Certified correlations of the spin-½ XXZ chain with a field along x

Each site n ∈ ℤ has a spin Sₙ of length ½ (ħ = 1), and

H = Σₙ [−(SˣₙSˣₙ₊₁ + SʸₙSʸₙ₊₁) − 2 SᶻₙSᶻₙ₊₁ − 0.75 Sˣₙ].

Bound the mean of O = SʸₙSʸₙ₊₁, averaged over n, in every ground state, and then other correlations.

Bounds are rounded outwards (lower ones down, upper ones up). Widths come from the printed bounds.

The spectrum of O runs from −0.25 to 0.25. A matrix-product state of bond dimension χ = 16 has energy at most U = −0.6603 per site. A ground state of H is a trial state for H + tΣₙO, so if that operator's energy is at least L(t), then t⟨O⟩ ≥ L(t) − U.

For t = 1, that operator is the sum of the translates of

K = −0.2 (Sˣ₁Sˣ₂ + Sʸ₁Sʸ₂) − 0.6 (Sˣ₂Sˣ₃ + Sʸ₂Sʸ₃) − 0.2 (Sˣ₃Sˣ₄ + Sʸ₃Sʸ₄) − 0.7 Sᶻ₁Sᶻ₂ − 0.6 Sᶻ₂Sᶻ₃ − 0.7 Sᶻ₃Sᶻ₄ − 0.375 Sˣ₂ − 0.375 Sˣ₃ + 0.1 Sʸ₁Sʸ₂ + 0.8 Sʸ₂Sʸ₃ + 0.1 Sʸ₃Sʸ₄.

The lowest of the 16 levels of K is −0.7403. So ⟨O⟩ ≥ (−0.741 + 0.6603)/1 ≥ −0.081.

For t = −0.5, take

K = −(Sˣ₁Sˣ₂ + Sʸ₁Sʸ₂) − 2 Sᶻ₁Sᶻ₂ − 0.375 Sˣ₁ − 0.375 Sˣ₂ − 0.5 Sʸ₁Sʸ₂.

The lowest of the 4 levels of K is −(2 + √10)/8 ≈ −0.6453. So ⟨O⟩ ≤ (−0.646 + 0.6603)/(−0.5) ≤ −0.028.

Averaged over translations, any state's density matrix on S₁…S₆ has equal marginals on its first and last five spins. Minimizing the energy over all such matrices, at round values of t picked with hindsight from the optimization below, gives:

t | L(t) | ⟨O⟩
−1 | −0.667 | ≤ 0.007
−0.5 | −0.643 | ≤ −0.034
−0.2 | −0.6544 | ≤ −0.029
0.2 | −0.6749 | ≥ −0.073
0.5 | −0.694 | ≥ −0.068
1 | −0.730 | ≥ −0.070

With t optimized for each side, and shown rounded, the interval closes as follows. Each row rests on separate certificates, which are not printed. Widths are fractions of the operator's spectral range.

cluster | L(0) | best t (lower, upper) | ⟨O⟩ | width | time
S₁S₂ | −0.701 | 1.4, −0.56 | −0.213 to −0.034 | 36% | 0.02 s
S₁S₂S₃ | −0.679 | 1.7, −0.56 | −0.091 to −0.034 | 11% | 0.02 s
S₁…S₄ | −0.6703 | 0.90, −0.56 | −0.080 to −0.034 | 9.2% | 0.03 s
S₁…S₅ | −0.6662 | 0.67, −0.56 | −0.072 to −0.034 | 7.6% | 0.05 s
S₁…S₆ | −0.6640 | 0.50, −0.44 | −0.067 to −0.035 | 6.4% | 0.2 s

Without any U, S₁…S₆ allows −0.25 to 0.25; with U = −0.64 (χ = 1), −0.089 to 0.002.

The same method bounds other means. The last two columns, from the density matrix that gives L(0) and from the trial state, are uncertified.

operator | spectral range | proved on S₁…S₆ | width | at L(0) | trial state
SˣₙSˣₙ₊₁ + SʸₙSʸₙ₊₁ | 1 | 0.120 to 0.187 | 6.7% | 0.154 | 0.164
SᶻₙSᶻₙ₊₁ | 0.5 | 0.061 to 0.127 | 13% | 0.094 | 0.081
Sˣₙ | 1 | 0.380 to 0.469 | 8.9% | 0.431 | 0.445
SˣₙSˣₙ₊₁ | 0.5 | 0.169 to 0.231 | 12% | 0.205 | 0.215
SʸₙSʸₙ₊₁ | 0.5 | −0.067 to −0.035 | 6.4% | −0.051 | −0.052
SˣₙSˣₙ₊₂ | 0.5 | 0.156 to 0.223 | 13% | 0.194 | 0.203
SᶻₙSᶻₙ₊₂ | 0.5 | 0.037 to 0.115 | 16% | 0.075 | 0.056
SʸₙSʸₙ₊₂ | 0.5 | −0.037 to −0.008 | 5.8% | −0.023 | −0.020
SˣₙSˣₙ₊₃ | 0.5 | 0.153 to 0.222 | 14% | 0.191 | 0.200